Two protons and four neutrons in the 0h11/2 shell with a Gaussian force: bounds on the lowest I = 21, T = 1 level

Two protons and four neutrons occupy one j = 11/2 orbit, a finite basis of 24 states. In MeV,
H = −2 n₀ − 1.31 n₁ − 1.09 n₂ − 0.94 n₃ − 0.56 n₄ − 0.68 n₅ − 0.34 n₆ − 0.64 n₇ − 0.24 n₈ − 0.79 n₉ − 0.19 n₁₀ − 2.08 n₁₁,
where n_J counts the pairs of angular momentum J = 0, …, 11 (isospin 1 for even J, 0 for odd). The pair energies come, scaled and rounded, from an attraction ∝ exp(−r²/μ²) that acts only in even partial waves, with μ = 1 in units of the oscillator length. Bound E, the lowest of the eight levels with total spin I = 21 and isospin T = 1.

Bounds are rounded outwards (lower ones down, upper ones up), and the certificate's collected terms down. Gaps and percentages come from the printed numbers.

⟨H⟩ depends only on the mean n_J ≥ 0, so minimizing it under any conditions that every state obeys bounds E from below. There are 6·5/2 = 15 pairs, so E ≥ 15·(−2.08) = −31.2. Written as a sum over pairs, T² fixes Y = n₀ + n₂ + n₄ + n₆ + n₈ + n₁₀ at T(T + 1)/2 + 3·6·4/8 = 10. Likewise I² fixes X = 2 n₁ + 6 n₂ + 12 n₃ + 20 n₄ + 30 n₅ + 42 n₆ + 56 n₇ + 72 n₈ + 90 n₉ + 110 n₁₀ + 132 n₁₁ at I(I + 1) + 6·4·j(j + 1) = 462 + 858 = 1320. These sum rules give −19.54, at n₀ = 4, n₁₀ = 6 and n₁₁ = 5.

The square of the rank-k multipole operator (k = 2, …, 11) can't be negative. Recoupled into pairs, it is G_k = 6 + 2 Σ R_k(J) n_J ≥ 0, with R_k(J) = −12(−1)^J{11/2 11/2 J; 11/2 11/2 k} (a 6j symbol). The isovector one (k ≥ 1) is G′_k = 18 + 2 (Σ_(J even) − 3 Σ_(J odd)) R_k(J) n_J ≥ 0. The SO(5) quasi-spin Casimir gives n₀ = [(6 − v)(24 − v)/4 + t(t + 1) − 2]/12 at seniority v and reduced isospin t. State counting allows (v, t) = (6, 1), so n₀ = 0.

Of these 22 inequalities the minimum violates eight. Each step imposes the violated one that raises the bound most. Only the closest runners-up are named, and bounds come from the unrounded minima.
1. Imposing n₀ ≤ 0 gives E ≥ −16.11, at n₂ = 55/13, n₁₀ = 75/13 and n₁₁ = 5. In its place, G₅ (which was −5.2) would give −17.48, G′₃ (which was −6.0) would give −17.49 and G′₁ (which was −8.9) would give −17.76.
2. G′₁ = 18 − (286 n₀ − 834 n₁ + 262 n₂ − 714 n₃ + 206 n₄ − 498 n₅ + 118 n₆ − 186 n₇ − 2 n₈ + 222 n₉ − 154 n₁₀ + 726 n₁₁)/143 is −8.92 there. Imposing G′₁ ≥ 0 gives E ≥ −14.95, at n₁ ≈ 0.613, n₂ ≈ 3.46, n₁₀ ≈ 6.54 and n₁₁ ≈ 4.39. In its place, G′₃ (which was −2.3) would give −15.58.
3. G₃ = 6 − (6006 n₀ + 4998 n₁ + 3198 n₂ + 1006 n₃ − 1058 n₄ − 2450 n₅ − 2730 n₆ − 1722 n₇ + 294 n₈ + 2358 n₉ + 2574 n₁₀ − 2178 n₁₁)/3003 is −1.13 there. Imposing G₃ ≥ 0 gives E ≥ −14.69, at n₁ ≈ 0.613, n₂ ≈ 3.08, n₆ ≈ 0.594, n₁₀ ≈ 6.33 and n₁₁ ≈ 4.39.
Now all 22 hold. For a certificate, subtract the conditions with rounded multipliers, collect terms, and give all 15 pairs the lowest coefficient:
H ≥ H − 0.6453 (−n₀) − 0.164 G′₁ − 0.2305 G₃ − 1.325 (Y − 10) − 0.003605 (X − 1320)
≥ 13.6736 − 1.8907 n₀ − 1.8901 n₁ − 1.8907 n₂ − 1.7249 n₃ − 1.8021 n₄ − 1.5474 n₅ − 1.8907 n₆ − 1.1874 n₇ − 1.8043 n₈ − 0.6789 n₉ − 1.8906 n₁₀ − 1.8905 n₁₁
≥ 13.6736 − 15·1.8907 ≥ −14.69.
Leaving out one group at a time, the linear program falls to −16.11 without the G′_k, to −15.80 without seniority and to −14.95 without the odd-rank G_k, and can spare the even-rank G_k.

Trial states in this sector bound E from above. One of greatest G₂, with n_J ≈ 0, 0, 0.75, 0.33, 0.84, 0.24, 1.09, 0.39, 2.12, 0.93, 5.21, 3.11, gives E ≤ −11.07. The best I = 21, T = 1 vector in 27 determinants (10 ms), with n_J ≈ 0, 0, 0.71, 0.32, 0.92, 0.22, 1.00, 0.38, 2.25, 0.94, 5.12, 3.13, gives E ≤ −11.10. The best vector's excess of 3.59 MeV over −14.69 comes from the certificate's terms (multiplier times value in the unrounded state), led by 1.2118·0.939 for n₉ (32%), 0.164·5.60 for G′₁ (26%), 0.2305·3.69 for G₃ (24%), 0.7033·0.384 for n₇ (8%) and 0.0864·2.25 for n₈ (5%).

For O of the form a†a†a† (T1) or a†a†a (T2), the three-body terms of O†O + OO† ≥ 0 cancel, which leaves 61 matrix conditions on the n_J, of size ≤ 12. Step 3 violates 15, above all T2 at rank 7/2 and isospin 1/2. That one implies −8 n₀ + 12 n₁ + 12 n₂ + 26 n₃ + 30 n₄ + 7 n₅ + 16 n₆ − 4 n₇ + 24 n₈ + 102 n₉ − 15 n₁₀ − 15 n₁₁ ≥ 0, where step 3 has −107, and this cut alone gives −13.85. With all 61, a minimum (uncertified) has n_J ≈ 0, 0.43, 1.82, 0.12, 0.69, 0.00, 0.67, 0.00, 1.08, 0.72, 5.73, 3.72.
conditions | E ≥ | gap | time
sum rules | −19.54 | 555% | <1 ms
linear program | −14.69 | 236% | 2 ms
+ T1 | −14.69 | 236% | 40 ms
+ T2 | −12.95 | 122% | 0.1 s
Gaps to the upper bound are shares of the 1.52 MeV of binding below −9.58, the mean energy of all T = 1 states. So −12.95 ≤ E ≤ −11.10 MeV, with the lower bound from the T2 row, whose own certificate isn't printed.

Nearby spins have these numbers of levels, two lower bounds and upper bound.
I | levels | linear program | + T1, T2 | E ≤
17 | 28 | −15.76 | −14.43 | −11.96
18 | 25 | −15.63 | −14.20 | −12.59
19 | 16 | −15.49 | −13.96 | −12.25
20 | 14 | −15.26 | −13.66 | −11.93
21 | 8 | −14.69 | −12.95 | −11.10
22 | 7 | −14.53 | −12.70 | −10.98
23 | 3 | −14.37 | −12.43 | −10.39
24 | 3 | −14.19 | −12.15 | −10.59
A further trial vector, of unrestricted spin, puts the lowest T = 1 level at or below −15.69. Run on all 27 possible spins, listed or not, the linear program leaves I ≤ 17 for it, the least bound among the rest being −15.63 at I = 18. Adding T1 and T2 leaves I ≤ 10, the least bound among the rest being −15.57 at I = 11.